Ground-state conditions on ⟨X⟩ for the transverse-field Ising ferromagnet on the hexaboride net, J = (−1, −1), h = 3

Spins 1/2 with Pauli matrices X, Y, Z sit on the infinite hexaboride net (octahedra joined into a cubic array). Its 3D cell has six sites (A1 to A6), and A3(1,0,0) is A3 shifted by (1,0,0) cells. Each cell's 15 bonds form two symmetry classes:
class 1, J₁ = −1: A1–A2, A1–A4, A1–A5, A1–A6, A2–A3, A2–A4, A2–A6, A3–A4, A3–A5, A3–A6, A4–A5, A5–A6 (making octahedra)
class 2, J₂ = −1: A1–A3(1,0,0), A2–A5(0,−1,0), A4–A6(0,0,1) (making dimers)
H = Σ J ZᵢZⱼ − h Σ Xᵢ counts each bond once, with h = 3. Bound x, the mean of ⟨X⟩ over the sites, from both sides, for every periodic state that has the least energy per site, e.

Bounds and ranges are rounded outwards (lower ends down, upper ends up). Widths and percentages come from the printed numbers.

Let z₁, z₂ be the means of ⟨ZZ⟩ over each class and x that of ⟨X⟩ over the sites. Then e = −2z₁ − 0.5 z₂ − 3x. A ground state is stationary, ⟨[H, O]⟩ = 0 for any local O. It is also stable, ⟨P†[H, P]⟩ ≥ 0, as no local operator P can lower its energy (Bratteli–Kishimoto–Robinson). Both conditions are linear in the state, so they survive averaging over symmetries.

Call A1 site 0 and its neighbours A2, A4, A5, A6, A3(1,0,0) sites 1 to 5. Then
  [H, Z₀]/2i = 3Y₀
  [H, Y₀]/2i = −3Z₀ + X₀Z₁ + X₀Z₂ + X₀Z₃ + X₀Z₄ + X₀Z₅
For P = aZ₀ + ibY₀, stability reads a²(3x) + 2ab(3) + b²(3x + 4z₁ + z₂) ≥ 0 for all real a and b. So x > 0 and, since |⟨ZZ⟩| ≤ 1, the determinant gives 3x² + 5x ≥ 3. That alone proves x ≥ 0.468.
Stationarity of Y₀Z₁, with equivalent strings merged, is
  x + 3⟨Y₀Y₁⟩ − 3z₁ + 2⟨X₀Z₁Z₂⟩ + ⟨X₀Z₁Z₃⟩ + ⟨X₀Z₁Z₅⟩ = 0.

Any state bounds e from above. These repeat a unit along the given cell vectors, perhaps with commuting or disjoint gates on top, so that interval arithmetic can evaluate them on the infinite lattice.
optimized unit | repeated by | e ≤
six unentangled spins | (1,0,0) (0,1,0) (0,0,1) | −3.4 + 10⁻⁶
six spins with 15 commuting gates exp(−iθSᶻSᶻ), one a bond, in local axes | (1,0,0) (0,1,0) (0,0,1) | −3.4224
one 12-site cluster | (1,1,0) (1,0,1) (0,1,1) | −3.4217
one 12-site cluster joined by three 4-site gates | (1,0,0) (0,1,0) (0,0,2) | −3.4264

The matrix ⟨P†Q⟩ over any list of operators is positive semidefinite in every state. A ground state averaged over symmetries keeps its energy, so entries can be equated under translations and 48 point operations, and many vanish or coincide by spin symmetries and time reversal. Optimizing over the remaining entries, or moments, is a semidefinite program, whose dual certificate is verified in interval arithmetic. The list is centred on A1, with 1 included, and reach is the sum of an operator's sites' distances from the centre, in bonds. This positivity uses X, Y, Z to reach 3 (111); H's own bond strings to reach 4 (25); other Pauli strings on bonds to reach 3 (168); products of spins two steps apart to reach 2 (135). Stability uses X, Y, Z to reach 2 (45); bond strings to reach 1 (45). The equations come from those short products O of two listed operators whose commutator needs no new moment. Each row minimizes and maximizes x, and also e where no trial energy is assumed.
row | constraints | moments | equations | x | width, of the possible 2 | e | seconds for x
1 | positivity, and e at most the unentangled state's | 1452 | 0 | 0.516 to 0.798 | 14% | ≥ −3.4379 | 5
2 | positivity, and e at most the best trial state's | 1452 | 0 | 0.578 to 0.733 | 7.8% | ≥ −3.4379 | 6
3 | positivity and stationarity, with no trial state | 1452 | 71 | −0.948 to 0.853 | 90% | −3.4367 to 3.1788 | 4
4 | row 3, and stability for P on one site | 1452 | 71 | 0.596 to 0.853 | 13% | −3.4367 to −3.0471 | 8
5 | row 3, and stability for sums of one-site operators | 1452 | 71 | 0.610 to 0.853 | 12% | −3.4367 to −3.1700 | 5
6 | row 5, with bond strings in those sums | 1452 | 71 | 0.636 to 0.844 | 10% | −3.4366 to −3.2933 | 7
7 | row 6 without stationarity | 1452 | 0 | 0.631 to 0.854 | 11% | −3.4377 to −3.2770 | 6
8 | row 6, and e at most the best trial state's | 1452 | 71 | 0.636 to 0.681 | 2.3% | ≥ −3.4366 | 6
9 | row 8 with longer lists | 3446 | 263 | 0.639 to 0.675 | 1.8% | ≥ −3.4335 | 63

Row 9 takes H's own bond strings to reach 5 (50); other Pauli strings on bonds to reach 4 (200); three-spin products to reach 2 (270) for positivity and X, Y, Z to reach 3 (111); bond strings to reach 2 (81) for stability. The trial energy alone (row 2) leaves a window of 0.155, stability and stationarity alone (row 6) leave 0.208, and together (row 8) they leave 0.045. With no wavefunction at all, the conditions prove e ≤ −3.2933, which is weaker than even the unentangled state.

The rows' certificates aren't printed. Row 9 gives the best lower bound on e, and a trial state the best upper one. So −3.4335 ≤ e ≤ −3.4264, which is 0.0264 to 0.0335 below the unentangled state's −3.4. Quantum Monte Carlo on 1296 sites at temperature 1/10 gives an uncertified −3.4280 ± 0.0009.
The result is 0.639 ≤ x ≤ 0.675, from row 9. The unentangled state has 0.600, which is ruled out, and the best trial state has 0.641. Row 8 also bounds other symmetry-averaged means:
mean | proved range
z₁ | 0.559 to 0.611
z₂ | 0.528 to 0.601
ZZ on A1–A3 (2 steps apart) | 0.531 to 0.592
ZZ on A1–A2(1,0,0) (2 steps apart) | 0.495 to 0.581
ZZ on A1–A2(1,1,0) (3 steps apart) | 0.462 to 0.586
ZZ on A1–A1(1,0,0) (3 steps apart) | 0.489 to 0.582

At other fields, row 6 needs no trial state to give:
h | x | e | width of e's range, relative to its lower end
1 | 0.201 to 0.352 | −2.6004 to −1.7135 | 34%
2 | 0.409 to 0.659 | −2.9063 to −2.4436 | 16%
4 | 0.878 to 0.926 | −4.2218 to −4.2067 | 0.36%
5 | 0.956 to 0.960 | −5.1582 to −5.1567 | 0.029%
7 | 0.982 to 0.983 | −7.1036 to −7.1034 | 0.0028%